The order of the low levels of two electrons on charges 5/4 and 3/4 at R = 1 bohr

Two electrons move in the continuum around fixed point charges: X(1) and X(2) are a distance R apart, where R = 1. In atomic units Ĥ = h₁ + h₂ + 1/r₁₂, with h = −∇²/2 − (5/4)/r_X(1) − (3/4)/r_X(2). Energies omit the Coulomb energy among the centres, (15/16)/1 = 0.9375. The point group is C∞v, of whose rotations about the z axis only multiples of 45° are used to sort the states. Levels are numbered 1¹Σ⁺, 2¹Σ⁺, … in each sector. How much of their order can be proved?

Bounds are rounded outwards (lower ones down, upper ones up). Gaps come from the printed numbers.

The states of h below −0.104 are counted by the eigenvalues above 1 of its Birman–Schwinger kernel. Expanding that in 1300 Sturmians, with a bound on the rest, shows that eigenvalue number 31 is at most 0.899, so there are only 30: 10×σ + 6×π + 3×δ + φ. Gaussian orbitals |i⟩ approximate those, and 5×σ + 3×π + δ more allow for correlation. Bounds on their residuals prove h ≥ Σ eᵢ|i⟩⟨i| − 0.104(1 − P), where P projects on all 43. These are the main ones used below, with their radius about the centre of charge, their mean inverse distance from each kind of centre (which shows where they sit) and their e:

orbital | √⟨r²⟩ | ⟨1/r_X(1)⟩ | ⟨1/r_X(2)⟩ | e
1σ | 1.14 | 1.38 | 1.09 | −1.4886
2σ | 2.45 | 0.59 | 0.64 | −0.5587
1π | 2.89 | 0.46 | 0.45 | −0.4758
3σ | 3.76 | 0.41 | 0.37 | −0.4284
4σ | 6.3 | 0.24 | 0.26 | −0.2379

Without repulsion a configuration has its bare energy, the sum of its e. A state with an electron outside P is only known to lie above −1.4886 − 0.104 = −1.5926, a ceiling on every bound from these orbitals. Bazley's projection restores part of the repulsion: by Cauchy–Schwarz, 1/r₁₂ is at least the operator that is (Q r₁₂ Q)⁻¹ on a set Q of configurations and 0 elsewhere, so that replacement lowers every level. Here Q holds all 1849 products, and the true Ĥ in the same space gives upper bounds (20 s). Each gap is relative to the level's distance below the one-electron ion at −1.488.

level | leading configuration (uncertified) | its bare energy | lower | upper | gap
1¹Σ⁺ | (1σ)² 92% | −1.4886 − 1.4886 = −2.9772 | −2.198 | −2.168 | 4.4%
1³Σ⁺ | 1σ 2σ 69% | −1.4886 − 0.5587 = −2.0473 | −1.660 | −1.657 | 1.8%
2³Σ⁺ | 1σ 3σ 69% | −1.4886 − 0.4284 = −1.9170 | −1.640 | −1.637 | 2.0%
1³Π | 1σ 1π 71% | −1.4886 − 0.4758 = −1.9644 | −1.626 | −1.623 | 2.2%
2¹Σ⁺ | 1σ 4σ 32% | −1.4886 − 0.2379 = −1.7265 | −1.624 | −1.619 | 3.8%
3¹Σ⁺ | 1σ 3σ 35% | −1.4886 − 0.4284 = −1.9170 | −1.618 | −1.614 | 3.2%
1¹Π | 1σ 1π 54% | −1.4886 − 0.4758 = −1.9644 | −1.612 | −1.608 | 3.3%

The same calculation puts every other level at −1.593 or above, so exactly 3·1 + 1·2 + 2·3 + 1·6 = 17 states lie lower, counting each level's spin and spatial degeneracy. The proved order is 1¹Σ⁺ < 1³Σ⁺ < 2³Σ⁺ < {1³Π, 2¹Σ⁺} < 3¹Σ⁺ < 1¹Π, with overlapping enclosures in braces. Repulsion puts 2³Σ⁺ below 1¹Π, although 1σ 3σ starts 0.0474 above 1σ 1π.

Separate Temple–Lehmann bounds with correlated Gaussians narrow 1¹Σ⁺ to [−2.17212383, −2.17212200], 1³Σ⁺ to [−1.658246, −1.657625] and 1³Π to [−1.624428, −1.624073]. That sharpens the order to 1¹Σ⁺ < 1³Σ⁺ < 2³Σ⁺ < 1³Π < 2¹Σ⁺ < 3¹Σ⁺ < 1¹Π.

Where one configuration makes up at least half of both a triplet and a singlet of the same symmetry, the best of these enclosures test Hund's rule. The means are those of the pure configuration in each spin:

configuration | levels | ⟨r₁₂⟩ | ⟨1/r₁₂⟩ | singlet − triplet | lower level
1σ 1π | 1³Π, 1¹Π | 2.96, 2.73 | 0.404, 0.485 | [0.012073, 0.016428] | triplet